Testing seven moments of two boson modes

The a are boson annihilation operators. Does any state have these means?
  (a) ⟨a₂³⟩ = 0.5, ⟨a₁†a₁⟩ = 1.1, ⟨a₂†a₂⟩ = 0.8, ⟨a₁²a₂²⟩ = −0.9, ⟨a₂†a₁²⟩ = −0.6, ⟨a₁†²a₁²⟩ = 0.3, ⟨a₂†²a₂²⟩ = 0.2
  (b) ⟨a₂³⟩ = 0.4, ⟨a₁†a₁⟩ = 0.18, ⟨a₂†a₂⟩ = 0.36, ⟨a₁²a₂²⟩ = −0.3, ⟨a₂†a₁²⟩ = 0.04, ⟨a₁†²a₁²⟩ = 1.18, ⟨a₂†²a₂²⟩ = 0.12
  (c) ⟨a₂³⟩ = 0, ⟨a₁†a₁⟩ = 0.66, ⟨a₂†a₂⟩ = 0.66, ⟨a₁²a₂²⟩ = 0, ⟨a₂†a₁²⟩ = 0.32, ⟨a₁†²a₁²⟩ = 0.32, ⟨a₂†²a₂²⟩ = 0.32
  (d) ⟨a₂³⟩ = −0.5, ⟨a₁†a₁⟩ = 0.65, ⟨a₂†a₂⟩ = 0.45, ⟨a₁²a₂²⟩ = 0.3, ⟨a₂†a₁²⟩ = 0.6, ⟨a₁†²a₁²⟩ = 0.6, ⟨a₂†²a₂²⟩ = 0.2

(a) For A = x₁·a₂† + x₂·a₁†² + x₃·a₂² with real x, every state has ⟨A†A⟩ = xᵀMx ≥ 0. Here Mᵢⱼ is the real part of ⟨Oᵢ†Oⱼ⟩, for the operators O in A. The given means are real, so the adjoint of each operator has the same mean:
  M₁₁ = 1 + ⟨a₂†a₂⟩; M₁₂ = ⟨a₂†a₁²⟩; M₁₃ = ⟨a₂³⟩
  M₂₂ = 2 + 4⟨a₁†a₁⟩ + ⟨a₁†²a₁²⟩; M₂₃ = ⟨a₁²a₂²⟩
  M₃₃ = ⟨a₂†²a₂²⟩
With the given numbers, M = [[1.8, −0.6, 0.5], [−0.6, 6.7, −0.9], [0.5, −0.9, 0.2]]. No principal 2 × 2 minor is negative. Completing squares,
  10xᵀMx = (1/2)(5x₁ − 9x₂ + 2x₃)² + (11/2)(x₁ + 3x₂)² − 23x₂².

The squared forms are independent, so a negative coefficient makes xᵀMx negative for some x, and no state has these means. For example, A = 2a₂† − a₁†² − 7a₂² demands 6 + 4⟨a₁†a₁⟩ + 4⟨a₂†a₂⟩ − 4⟨a₂†a₁²⟩ − 28⟨a₂³⟩ + 14⟨a₁²a₂²⟩ + ⟨a₁†²a₁²⟩ + 49⟨a₂†²a₂²⟩ ≥ 0, but 6 + 4·1.1 + 4·0.8 − 4·(−0.6) − 28·0.5 + 14·(−0.9) + 0.3 + 49·0.2 = −0.5.

(b) With the given numbers, M = [[1.36, 0.04, 0.4], [0.04, 3.9, −0.3], [0.4, −0.3, 0.12]]. Completing squares,
  50xᵀMx = (1/6)(20x₁ − 15x₂ + 6x₃)² + (4/3)(x₁ + 39x₂)² − (3741/2)x₂².

No state has these means: A = 2a₂† − a₁†² − 7a₂² demands 6 + 4⟨a₁†a₁⟩ + 4⟨a₂†a₂⟩ − 4⟨a₂†a₁²⟩ − 28⟨a₂³⟩ + 14⟨a₁²a₂²⟩ + ⟨a₁†²a₁²⟩ + 49⟨a₂†²a₂²⟩ ≥ 0, but 6 + 4·0.18 + 4·0.36 − 4·0.04 − 28·0.4 + 14·(−0.3) + 1.18 + 49·0.12 = −0.34.

(c) With the given numbers, M = [[1.66, 0.32, 0], [0.32, 4.96, 0], [0, 0, 0.32]]. Completing squares,
  50xᵀMx = 16x₃² + (8/31)(2x₁ + 31x₂)² + (2541/31)x₁².

No square has a negative coefficient, which proves nothing by itself. But the means are those of (1 + 4a₁† + 4a₂† + a₁†a₂† + 2a₁†² + 2a₂†²)|0⟩, of squared norm 50.

(d) With the given numbers, M = [[1.45, 0.6, −0.5], [0.6, 5.2, 0.3], [−0.5, 0.3, 0.2]]. Completing squares,
  20xᵀMx = (−5x₁ + 3x₂ + 2x₃)² + (1/4)(4x₁ + 27x₂)² − (349/4)x₂².

No state has these means: A = 3a₂† − a₁†² + 7a₂² demands 11 + 4⟨a₁†a₁⟩ + 9⟨a₂†a₂⟩ − 6⟨a₂†a₁²⟩ + 42⟨a₂³⟩ − 14⟨a₁²a₂²⟩ + ⟨a₁†²a₁²⟩ + 49⟨a₂†²a₂²⟩ ≥ 0, but 11 + 4·0.65 + 9·0.45 − 6·0.6 + 42·(−0.5) − 14·0.3 + 0.6 + 49·0.2 = −0.75.